The lowest level of charges 2 and 1 in a plane at R = 0.17, by local energies

In atomic units and in the 2D continuum, one electron has h = −∇²/2 − 2/r₁ − 1/r₂, with the two centres fixed 0.17 apart. Bound its lowest energy E.

Final and intermediate bounds are rounded outwards (lower ones down, upper ones up), with their coefficients and those of P rounded in the safe direction. Gaps come from the printed bounds.

1. The united atom. Giving the centres 2/3 and 1/3 of the kinetic energy makes h an average of two atoms of charge 3, whose lowest level here has n = 1/2: E ≥ −3²/(1/2) = −18.

2. Separation. Put ξ = (r₁ + r₂)/0.17, η = (r₂ − r₁)/0.17, x = (1 − η)/2 and ψ = (ξ + c)^σ·e^(βη − pξ)P(x), with σ = 0.51/(2p) − 1/2. Then hψ/ψ + 2p²/0.17² = (GP/P − f)/(2r₁r₂), where y = 1/(ξ + c),
f = σ[2pc + σ − 2(p(c² − 1) + c(σ − 1/2))y + (σ − 1)(c² − 1)y²] and GP = x(1 − x)(4(p² − β²)P + 4βP′ − P″) + (1 − 2x)((β − 0.17)P − (1/2)P′).
By Barta's inequality, P > 0 and GP ≥ P·max f prove that h is at least −2p²/R², with R the distance between the centres. P comes from the power series, and a polynomial is nonnegative on [0, 1] if its coefficients' running sums are.
At p = 0.456, σ = 0.51/0.912 − 1/2 ≈ 0.059211, and c = 1.3 gives f ≤ 0.0738 + 0.0306y − 0.0384y² ≤ 0.0799 for 0 < y ≤ 1/2.3.
With β = 0.15, P = 1 − 0.2x + 0.16x² has GP − 0.0799P = 0.0001 + 0.001724x + 0.0379232x² + 0.08142784x³ − 0.11867904x⁴, with running sums 0.0001, 0.001824, 0.0397472, 0.12117504, 0.002496.
So E ≥ −2·0.456²/0.17² ≥ −14.3901.
At p = 0.4525, σ = 0.51/0.905 − 1/2 ≈ 0.063536, and c = 1.3 gives f ≤ 0.07879 + 0.03243y − 0.04105y² ≤ 0.08520 for 0 < y ≤ 1/2.3.
With β = 0.125, P = 1 − 0.2604x + 0.1632x² − 0.007x³ + 0.0071x⁴ has GP − 0.08520P = 0.00022908x + 0.00049125x² − 0.00003661x³ + 0.007985025x⁴ − 0.0028939975x⁵ − 0.0053713275x⁶, with running sums 0, 0.00022908, 0.00072033, 0.00068372, 0.008668745, 0.0057747475, 0.00040342.
So E ≥ −2·0.4525²/0.17² ≥ −14.1700.

3. The reverse inequality. If GP ≤ fP everywhere, ψ is a trial state with energy at most −2p²/0.17². With c = 1.3, p = 0.4483 gives f ≥ 0.084945 + 0.034574y − 0.044216y² ≥ 0.08494.
With β = 0.125, P = 1 − 0.2598x + 0.1585x² − 0.0074x³ + 0.0064x⁴ + 0.0001x⁵ has GP − 0.08494P = −0.00004 − 0.000050028x − 0.000082577288x² − 0.000449354452x³ − 0.000444475804x⁴ + 0.000744209528x⁵ − 0.004911766828x⁶ − 0.000074139156x⁷, with running sums −0.00004, −0.000090028, −0.000172605288, −0.00062195974, −0.001066435544, −0.000322226016, −0.005233992844, −0.005308132.
So E ≤ −2·0.4483²/0.17² ≤ −13.9081.

Result: −14.1700 ≤ E ≤ −13.9081. Relative to the trial state's total binding, 13.9081, the gaps are 29.4% (united atom), 3.5% (P of degree 2) and 1.9% (P of degree 4). Numerical separation gives −14.1483 (uncertified), 0.0217 above the lower bound and 0.2402 below the upper. At p = 0.4525, the best functions of ξ and η would have max f ≈ 0.085002 and min GP/P ≈ 0.085687 (uncertified), where the proof has 0.08520 for both.
With the centres' own energy 2/0.17, the total lies between −2.4053 and −2.1433, at least 5.5947 above the separated limit −8.

Second case. One electron has h = −∇²/2 − 2/r₁ − 1/r₂, with the two centres fixed 0.34 apart.

1. The united atom. As in the last case.

2. Separation. Put ξ = (r₁ + r₂)/0.34, η = (r₂ − r₁)/0.34, x = (1 − η)/2 and ψ = (ξ + c)^σ·e^(βη − pξ)P(x), with σ = 1.02/(2p) − 1/2. Then hψ/ψ + 2p²/0.34² = (GP/P − f)/(2r₁r₂), where y = 1/(ξ + c),
f = σ[2pc + σ − 2(p(c² − 1) + c(σ − 1/2))y + (σ − 1)(c² − 1)y²] and GP = x(1 − x)(4(p² − β²)P + 4βP′ − P″) + (1 − 2x)((β − 0.34)P − (1/2)P′).
At p = 0.86, σ = 1.02/1.72 − 1/2 ≈ 0.093023, and c = 1 gives f ≤ 0.169 + 0.076y ≤ 0.207 for 0 < y ≤ 1/2.
With β = 0.4, P = 1 − 0.3x + 0.48x² has GP − 0.207P = 0.003 + 0.0225x + 0.88752x² + 0.214752x³ − 1.112832x⁴, with running sums 0.003, 0.0255, 0.91302, 1.127772, 0.01494.
So E ≥ −2·0.86²/0.34² = −3698/289 ≥ −12.7959.
At p = 0.824, σ = 1.02/1.648 − 1/2 ≈ 0.11893, and c = 1.17 gives f ≤ 0.2435 + 0.0338y − 0.0386y² ≤ 0.2509 for 0 < y ≤ 1/2.17.
With β = 0.3, P = 1 − 0.5818x + 0.4417x² − 0.0502x³ + 0.0549x⁴ has GP − 0.2509P = 0.00008962x − 0.0000634772x² + 0.000006924x³ + 0.1437844124x⁴ − 0.0115224896x⁵ − 0.1293391296x⁶, with running sums 0, 0.00008962, 0.0000261428, 0.0000330668, 0.1438174792, 0.1322949896, 0.00295586.
So E ≥ −2·0.824²/0.34² ≥ −11.7470.
At p = 0.8218, σ = 1.02/1.6436 − 1/2 ≈ 0.12059, and c = 1.17 gives f ≤ 0.24644 + 0.03395y − 0.03912y² ≤ 0.25381 for 0 < y ≤ 1/2.17.
With β = 0.2, P = 1 − 0.7877x + 0.5712x² − 0.1547x³ + 0.0712x⁴ − 0.0079x⁵ + 0.0042x⁶ has GP − 0.25381P = 0.00004 + 0.000165097x + 0.000331477808x² + 0.000095349544x³ − 0.000102746864x⁴ + 0.001614093864x⁵ − 0.001932399936x⁶ + 0.011767193616x⁷ − 0.010673968032x⁸, with running sums 0.00004, 0.000205097, 0.000536574808, 0.000631924352, 0.000529177488, 0.002143271352, 0.000210871416, 0.011978065032, 0.001304097.
So E ≥ −2·0.8218²/0.34² ≥ −11.6844.

3. The reverse inequality. If GP ≤ fP everywhere, ψ is a trial state with energy at most −2p²/0.34². With c = 1.17, p = 0.8174 gives f ≥ 0.252400 + 0.034319y − 0.040052y² ≥ 0.2524.
With β = 0.2, P = 1 − 0.7848x + 0.5627x² − 0.1528x³ + 0.0687x⁴ − 0.0081x⁵ + 0.0038x⁶ − 0.0002x⁷ has GP − 0.2524P = −0.00021344x − 0.000024272192x² − 0.0008358036x³ + 0.00052354088x⁴ − 0.00119107464x⁵ − 0.000184575872x⁶ + 0.001882075376x⁷ − 0.00898628416x⁸ + 0.000502514208x⁹, with running sums 0, −0.00021344, −0.000237712192, −0.001073515792, −0.000549974912, −0.001741049552, −0.001925625424, −0.000043550048, −0.009029834208, −0.00852732.
So E ≤ −2·0.8174²/0.34² ≤ −11.5595.

Result: −11.6844 ≤ E ≤ −11.5595. Relative to the trial state's total binding, 11.5595, the gaps are 55.7% (united atom), 10.7% (P of degree 2), 1.6% (P of degree 4) and 1.1% (P of degree 6). Numerical separation gives −11.6764 (uncertified). At p = 0.8218, the best functions of ξ and η would have max f ≈ 0.253682 and min GP/P ≈ 0.254260 (uncertified), where the proof has 0.25381 for both.
With the centres' own energy 2/0.34, the total lies between −5.8021 and −5.6771, at least 2.1979 above the separated limit −8.